Two atoms in a one-dimensional trap with a point barrier

Atoms A and B of masses 1 and 4 move on a continuous line, each in a harmonic trap with ħ = ω = 1, at whose centre sits a fixed point barrier C. Pairs repel by gδ(x − x′), with g(AB) = 3, g(AC) = 2 and g(BC) = 2. E is the lowest level of even parity.

Bounds are rounded outwards (lower ones down, upper ones up). Gaps come from the printed numbers.

In mass-scaled coordinates this is a plane oscillator, where a pair of reduced mass μ makes a δ line of strength γ = g√μ: 3√(4/5) = 2.6833 for AB, 2√1 = 2.0000 for AC and 2√4 = 4.0000 for BC. Each ordering fills a wedge of angle φ, with cos²φ = (4/5) × 1/1² = 4/5 (26.565°) for BAC, cos²φ = (4/5) × 4/4² = 1/5 (63.435°) for ABC and φ = 90° for ACB. Free levels are 1, 3, 3, 3, 5, 5, 5, 5, …, and hard cores on all three pairs give 1 + 180°/90.000° in ACB, so 1 ≤ E ≤ 3.

In the free state with (0, 0) quanta along and across AB, √π V = 2.6833 + 2.0000 + 4.0000 ≈ 8.683, so first order estimates 1 + 8.683/√π = 5.899, beyond even the hard-core value.

Weinstein weakens each line by letting it act on only n Hermite modes. With G their free resolvent, each negative eigenvalue of 1/γ + G(ε) is a level lifted above ε. Take ε = 2.27 and the mode exp(−x²/2), which leaves 1.77 for the motion across. On one line G = Γ(−0.635)/2Γ(−0.135) = 0.2359. Between lines √π G = Σⱼ C(2j, j) 4⁻ʲ cos²ʲφ/(2j + 1 − ε):
AB and AC: −1/1.27 + (2/5)/0.73 + (6/25)/2.73 + (4/25)/4.73 + (14/125)/6.73 + …, so the whole series gives G = −0.0427
AB and BC: −1/1.27 + (1/10)/0.73 + (3/200)/2.73 + (1/400)/4.73 + (7/16000)/6.73 + …, so G = −0.3635
AC and BC: −1/1.27, so G = −0.4442.
On AB, AC and BC, 1/γ + G = [[0.3727 + 0.2359, −0.0427, −0.3635], [−0.0427, 0.5000 + 0.2359, −0.4442], [−0.3635, −0.4442, 0.2500 + 0.2359]], with eigenvalues −0.018, 0.698 and 1.15. Of one free level under 2.27, none can stay, so E ≥ 2.27. At 2.32, [[0.656, −0.002, −0.341], [−0.002, 0.783, −0.427], [−0.341, −0.427, 0.533]] lifts zero of one, too few.

Rayleigh–Ritz with polynomials in each wedge's polar coordinates gives upper bounds. Gaps are relative to the shift from 1, about 1.62.
n | trial functions | lower | upper | gap | time
1 | 7 | 2.27 | 2.75 | 30% | 0.10 s
2 | 19 | 2.585 | 2.620 | 2.2% | 0.11 s
4 | 61 | 2.6102 | 2.6153 | 0.31% | 0.17 s
8 | 127 | 2.6140 | 2.6153 | 0.080% | 0.28 s
16 | 271 | 2.61491 | 2.61527 | 0.022% | 0.64 s
32 | 433 | 2.61515 | 2.61527 | 0.0074% | 1.9 s
So 2.61515 ≤ E ≤ 2.61527. Eight modes give 2.335 without AB (whose trial ⟨V⟩ is 0.062), 2.251 without AC (whose trial ⟨V⟩ is 0.150) and 1.910 without BC (whose trial ⟨V⟩ is 0.162).

The same methods enclose the other low levels of this symmetry.
level | free | bounds (lower at n = 8) | all cores hard
second | 3 | [3.42164, 3.42178] | 1 + 180°/63.435° ≈ 3.838 in ABC
third | 3 | [4.42831, 4.42893] | 3 + 180°/90.000° ≈ 5.000 in ACB
fourth | 3 | [4.5277, 4.5312] | 1 + 360°/90.000° ≈ 5.000 in ACB
fifth | 5 | [5.36571, 5.36606] | 3 + 180°/63.435° ≈ 5.838 in ABC
sixth | 5 | [5.709314, 5.709353] | 1 + 360°/63.435° ≈ 6.675 in ABC

Scaling all couplings:
g(AB), g(AC), g(BC) | lower at n = 16 | upper
0.3, 0.2, 0.2 | 1.422400 | 1.422429
1.5, 1, 1 | 2.27747 | 2.27783
6, 4, 4 | 2.80439 | 2.80466
30, 20, 20 | 2.95871 | 2.95888